The best order of 6 unequal screened charges in a linear harmonic trap

6 classical particles move on the x axis: 5 of kind A (charge q = 1, trap energy 1.5x²) and 1 of kind B (charge q = 3, trap energy 0.5x²). A pair at distance r adds qq′ exp(−r)/r. Find the order in the ground state, and enclose its energy E₀.

Bounds, including the cost of other orders, are rounded outwards (lower ones down, upper ones up), and the closest rival's energy down and its slack up. Percentages come from the printed bounds.

Clusters first. Write each trap energy as kx²/2. The k total 16, so Lagrange's identity bounds the trap energy below by Σ_pairs kk′r²/32, and each pair can be minimized alone.
pair | number | energy | best r | minimum
AA | 10 | (9/32)r² + exp(−r)/r | 1.079 | 0.6425
AB | 5 | (3/32)r² + 3 exp(−r)/r | 1.905 | 0.5746
So E₀ ≥ 9.29. The sum of a triple's three such pair energies has the minimum (certified as below) AAA 2.327 (×10), AAB 1.980 (×10). Each pair lies in 4 triples, and dividing the total by 4 gives E₀ ≥ 10.76. The 15 clusters of 4, divided by 6, give 11.90. The 6 clusters of 5, divided by 4, give 12.82.

In a fixed order each pair energy is convex in x′ − x, so it lies above its tangent at trial positions, a constant force qq′ e⁻ʳ(1 + r)/r². The particles then decouple. With G the net force on one from the others, minimizing kx²/2 − Gx gives E ≥ E_trial − Σ (kx − G)²/(2k) for that whole order. Take AAAAAB at −1.2, −0.6, −0.1, 0.4, 0.9, 2.1. For each later particle, a row gives the distance, the pair energy and the force on that particle.
A₁ | 0.6, 0.915, 2.439 | 1.1, 0.303, 0.578 | 1.6, 0.126, 0.205 | 2.1, 0.058, 0.086 | 3.3, 0.034, 0.044
A₂ | 0.5, 1.213, 3.639 | 1, 0.368, 0.736 | 1.5, 0.149, 0.248 | 2.7, 0.075, 0.102
A₃ | 0.5, 1.213, 3.639 | 1, 0.368, 0.736 | 2.2, 0.151, 0.22
A₄ | 0.5, 1.213, 3.639 | 1.7, 0.322, 0.512
A₅ | 1.2, 0.753, 1.38
particle | G | kx | slack
A₁ | −3.352 | −3.6 | 0.010
A₂ | −2.286 | −1.8 | 0.039
A₃ | −0.378 | −0.3 | 0.0010
A₄ | 0.429 | 1.2 | 0.099
A₅ | 3.329 | 2.7 | 0.066
B₆ | 2.258 | 2.1 | 0.012
The rows' pair energies sum to 1.436 + 1.805 + 1.732 + 1.535 + 0.753, and the trap adds 6.375. The minimum for AAAAAB is therefore in [13.40, 13.64].

trial for AAAAAB | lower | upper | gap/E₀
equal spacing 0.7 from −1.55, matched to the equilibrium | −5 | 16 | 154%
equilibrium rounded to 0.1 | 13.40 | 13.64 | 1.8%
equilibrium rounded to 0.01 | 13.6047 | 13.6101 | 0.040%
equilibrium rounded to 0.001 | 13.60931 | 13.60953 | 0.0016%
Measured from the final upper bound, the cluster bounds leave 32%, 21%, 13% and 5.8%.

The closest rival, AAAABA, taken at −1.31, −0.75, −0.25, 0.23, 1.01, 1.74, has the unbalanced forces 0.021, 0.172, −0.265, 0.022, 0.173, −0.113, so it can't go below its energy less its slack, 18.116 − 0.034 = 18.082. Certifying all 3 orders (up to reflection) at their equilibria, in interval arithmetic, took under 0.01 s.
rank | order | spacings | E, at least
1 | AAAAAB | 0.57, 0.51, 0.50, 0.54, 1.22 | 13.60951
2 | AAAABA | 0.56, 0.49, 0.48, 0.78, 0.72 | 18.11
3 | AAABAA | 0.55, 0.48, 0.69, 0.68, 0.54 | 19.79
The first equilibrium's energy is at most 13.60952. So 13.60951 ≤ E₀ ≤ 13.60952, and the ground state is AAAAAB. Any inequivalent order costs at least 4.5 more, about 33% of E₀.